Extinction rate of an epidemic with temporary immunity

Each site of an infinite chain is empty (0) or holds a particle (infected, I, or recovered and immune, R). Strings of adjacent sites change as follows:
I → R at rate 1
R → 0 at rate 0.5
I0 → II and 0I → II at rate 0.25 each
I → 0 at rate 1
R → I at rate 0.5
Bound the gap α above the empty state: the supremum of the rates at which the mean particle number decays exponentially from every finite start.

Bounds are rounded outwards (lower ones down, upper ones up). Percentages come from the printed bounds.

Let [w] count the occurrences of a pattern w, with * for any site, and let a prime denote the expected rate of change. Empty sites can be eliminated, as in [I0] = [I] − [II] − [IR]. Then
[I]′ = −1.5[I] + 0.5[R] − 0.5[II] − 0.25[IR] − 0.25[RI]
[R]′ = [I] − [R]
[II]′ = 0.5[I] − 4.5[II] + 0.25[IR] + 0.25[RI] + 0.5[I*I] − 0.5[III] − 0.5[IRI]
[IR]′ = [II] − 3[IR] + 0.5[RR] + 0.25[I*R] − 0.25[IIR] − 0.25[IRR]
[RI]′ = [II] − 3[RI] + 0.5[RR] + 0.25[R*I] − 0.25[RII] − 0.25[RRI]
[RR]′ = [IR] + [RI] − 2[RR]

Lower bounds. These equations need not close. It is enough to find a combination F, at least a multiple of the particle number, with F′ ≤ −γF in every finite configuration; then α ≥ γ.
- F = [I] + [R] has F′ = −0.5[I] − 0.5[R] − 0.5[II] − 0.25[IR] − 0.25[RI]. On the configurations I, R, II, IR, RI, RR, −F′/F is 0.50, 0.50, 0.75, 0.63, 0.63, 0.50. In general −F′ − 0.5F = 0.5[II] + 0.25[IR] + 0.25[RI] ≥ 0, so α ≥ 0.5.
- F = 19[I] + 20[R] − 4[II] − 3[IR] − 3[RI] − 2[RR] = 15[I] + 18[R] + 3[0I] + 2[0R] + [I0] has F′ = −10.5[I] − 10.5[R] + 2.5[II] + 1.25[IR] + 1.25[RI] + [RR] − 2[I*I] − 0.75[I*R] + 2[III] + 0.75[IIR] + 2[IRI] + 0.75[IRR] − 0.75[R*I] + 0.75[RII] + 0.75[RRI]. On the configurations I, R, II, IR, RI, RR, −F′/F is 0.55, 0.53, 0.54, 0.55, 0.55, 0.53. In general −F′ − 0.52F = 0.2[I] + 0.1[R] + 0.42[I0] + 0.73[IR] + 0.31[RI] + 0.04[RR] + 2[I0I] + 0.75[I0R] + 0.75[R0I] ≥ 0, so α ≥ 0.52.

Upper bounds. Ending the process once its particles span more than 2 sites only speeds the decay. The shapes I, R, II, IR, RI, RR then have the generator G = [[−2.5,1,0.5,0,0,0], [0.5,−1,0,0,0,0], [2,0,−4.5,1,1,0], [0.5,1,0.5,−3.25,0,1], [0.5,1,0.5,0,−3.25,1], [0,1,0,0.5,0.5,−2]]. The vector f = (14, 17, 19, 23, 23, 28) has −Gf = (8.5, 10, 11.5, 13.25, 13.25, 16) ≤ 0.608f, so α ≤ 0.608. Widths 1, 2, 3, 5, 7 with f optimized give 0.720, 0.592, 0.550, 0.53504, 0.534174 (the last in 2 s).

An F with F′ ≥ −γF likewise gives α ≤ γ. Linear programs over the patterns up to each length, verified in integers, give:
length | α ≥ | α ≤ | seconds
1 | 0.500 | 0.634 | 0.2
2 | 0.53365 | 0.555 | 0.2
3 | 0.534100 | 0.5387 | 0.2
4 | 0.534110 | 0.5352 | 0.7
5 | 0.534110 | 0.53436 | 9

So 0.534110 ≤ α ≤ 0.534174, a width of 0.012% of the upper bound. Counts of single sites reach 94% of the upper bound.